Moment hierarchy for the spin-1/2 Heisenberg model on a bond-depleted checkerboard lattice, J = (1, −0.8)

Spins 1/2 sit on an infinite checkerboard lattice with 1/2 of its bonds removed. Its 2D cell has two sites (A1, A2), and A1(0,1) is A1 shifted by (0,1) cells. Each cell's three bonds form two symmetry classes:
class 1, J₁ = 1: A1–A2 (making dimers)
class 2, J₂ = −0.8: A1–A1(0,1), A2–A2(1,0) (making chains)
H = Σ J Sᵢ·Sⱼ counts each bond once, with ħ = 1. Bound the ground-state energy per site, e.

Bounds and proved ranges are rounded outwards (lower ends down, upper ends up), and a tiny safety margin can shift even round values. Gaps and percentages come from the printed numbers.

Let c₁, c₂ be the means of ⟨S·S⟩ over each class. Then e = 0.5 c₁ − 0.8 c₂. Adding angular momenta shows c₁ ≥ −3/4 on a bond and −c₂ ≥ −1/4 on a bond. Multiplying by 0.5 and 0.8 and summing gives e ≥ −0.5750.

Any state bounds e from above. These repeat a unit along the given cell vectors, perhaps with commuting or disjoint gates on top, so that interval arithmetic can evaluate them on the infinite lattice.
optimized unit | repeated by | e ≤
two unentangled spins | (1,0) (0,1) | −0.325 + 10⁻⁶
two spins with 3 commuting gates exp(−iθSᶻSᶻ), one a bond, in local axes | (1,0) (0,1) | −0.4031
one 16-site cluster | (2,−2) (1,3) | −0.4141
one 16-site cluster joined by four 4-site gates | (2,−2) (1,3) | −0.4213

The matrix ⟨P†Q⟩ over any list of operators is positive semidefinite in every state. A ground state averaged over symmetries keeps its energy, so entries can be equated under translations and 2 point operations, and many vanish or coincide by spin symmetries and time reversal. Optimizing over the remaining entries, or moments, is a semidefinite program, whose dual certificate is verified in interval arithmetic. The list is centred on A1, with 1 included, and reach is the sum of an operator's sites' distances from the centre, in bonds. For example, with A1, A2, A1(0,1) as sites 0 to 2, the matrix's real part, summed over components, includes
P \ Q | S₀ | S₁ | S₂ | iS₀×S₁ | iS₀×S₂
S₀ | 3/4 | c₁ | c₂ | −c₁ | −c₂
S₁ | c₁ | 3/4 | ⟨S₁·S₂⟩ | c₁ | 0
S₂ | c₂ | ⟨S₁·S₂⟩ | 3/4 | 0 | c₂
iS₀×S₁ | −c₁ | c₁ | 0 | 3/8 − (1/2)c₁ | (1/2)⟨S₁·S₂⟩
iS₀×S₂ | −c₂ | 0 | c₂ | (1/2)⟨S₁·S₂⟩ | 3/8 − (1/2)c₂

rung | operators added (how many) | moments | e ≥ | relative gap to −0.4213 | uncertified c₁, c₂ | seconds
1 | Sᵢ to reach 1 (4) | 5 | −0.9751 | 131% | −0.75, 0.75 | <0.1
2 | Sᵢ to reach 4 (42) | 104 | −0.9751 | 131% | −0.75, 0.75 | <0.1
3 | Sᵢ·Sⱼ on bonds to reach 7 (45) | 269 | −0.5108 | 21% | −0.68, 0.21 | 0.1
4 | Sᵢ×Sⱼ on bonds to reach 5 (21) | 417 | −0.4403 | 4.5% | −0.61, 0.17 | 0.2
5 | rank-2 SᵢSⱼ on bonds to reach 5 (21) | 417 | −0.4403 | 4.5% | −0.61, 0.17 | 0.2
6 | products of spins two steps apart to reach 2 (27) | 808 | −0.4371 | 3.8% | −0.62, 0.16 | 0.4
7 | three-spin products to reach 3 (36) | 1216 | −0.4346 | 3.2% | −0.62, 0.16 | 1
8 | Sᵢ to reach 7 (150); Sᵢ·Sⱼ on bonds to reach 9 (81); Sᵢ×Sⱼ on bonds to reach 7 (45); rank-2 SᵢSⱼ on bonds to reach 7 (45); products of spins two steps apart to reach 4 (72); three-spin products to reach 5 (48) | 4383 | −0.4318 | 2.5% | −0.63, 0.15 | 29
Rank 2 is the symmetric traceless part of the tensor product, and pairs two steps apart get all three products. Three-spin products live on connected triples, as Sᵢ(Sⱼ·Sₖ) and Sᵢ·(Sⱼ×Sₖ). The levels of a bond require −c₂ ≥ −0.25, but rungs 1 and 2 have −0.75 and −0.75. Rung 3 has −0.21.

Starting from rung 7's −0.4346, each group of operators is either dropped or extended by one shell, and the extensions' gains were used to choose rung 8:
operators | e ≥ if dropped | next reach (how many) | moments | e ≥ if extended
Sᵢ | −0.4452 | 5 (70) | 1593 | −0.4336
Sᵢ·Sⱼ on bonds | −0.4346 | 9 (81) | 1479 | −0.4346
Sᵢ×Sⱼ on bonds | −0.4450 | 7 (45) | 1598 | −0.4336
rank-2 SᵢSⱼ on bonds | −0.4346 | 7 (45) | 1598 | −0.4346
products of spins two steps apart | −0.4367 | 4 (72) | 1888 | −0.4341
three-spin products | −0.4371 | 5 (48) | 1527 | −0.4344
Dropping Sᵢ costs most, 0.0106 or 80% of that rung's gap. Adding Sᵢ·Sⱼ on bonds gained 0.4643 at first, but none of that is lost by dropping them now.

Rung 8 raises the −0.5750 worked out above to −0.4318, with a separate certificate that isn't printed. So −0.4318 ≤ e ≤ −0.4213, which is 0.0963 to 0.1068 below the unentangled state's −0.325. Quantum Monte Carlo on 968 sites at temperature 1/40 gives an uncertified −0.4279 ± 0.0001, 37% of the way from the lower bound to the upper. Minimizing and maximizing a mean under rung 7 and e ≤ −0.4213 bounds it too.
symmetry-averaged mean | rung 8, uncertified | best trial state | proved range
c₁ | −0.629 | −0.637 | −0.714 to −0.499
c₂ | 0.147 | 0.129 | 0.080 to 0.215
S·S on A1–A2(−1,0) (2 steps) | −0.166 | not run | −0.275 to −0.083
S·S on A1–A2(1,0) (2 steps) | −0.166 | not run | −0.275 to −0.083
S·S on A1–A2(−1,−1) (3 steps) | −0.105 | not run | −0.286 to 0.060
S·S on A1–A1(1,0) (3 steps) | 0.141 | not run | 0.052 to 0.239
S·S on A1–A1(1,1) (4 steps) | 0.097 | not run | not run

At other values of J₂, rung 7 and a state with commuting gates, its repeating unit and angles chosen afresh for each row, give these bounds, beside the rung's uncertified means:
J₂ | e ≥ | e ≤ | relative gap | c₁ | c₂ | S·S on A1–A2(−1,0)
−1.4 | −0.5501 | −0.5196 | 5.9% | −0.50 | 0.22 | −0.25
−1.2 | −0.5081 | −0.4770 | 6.5% | −0.53 | 0.20 | −0.24
−1 | −0.4690 | −0.4374 | 7.2% | −0.57 | 0.19 | −0.21
−0.6 | −0.4077 | −0.3791 | 7.5% | −0.68 | 0.11 | −0.12
−0.4 | −0.3893 | −0.3749 | 3.8% | −0.72 | 0.07 | −0.08
0 | −0.3751 | −0.3749 | 0.053% | −0.75 | 0.00 | 0.00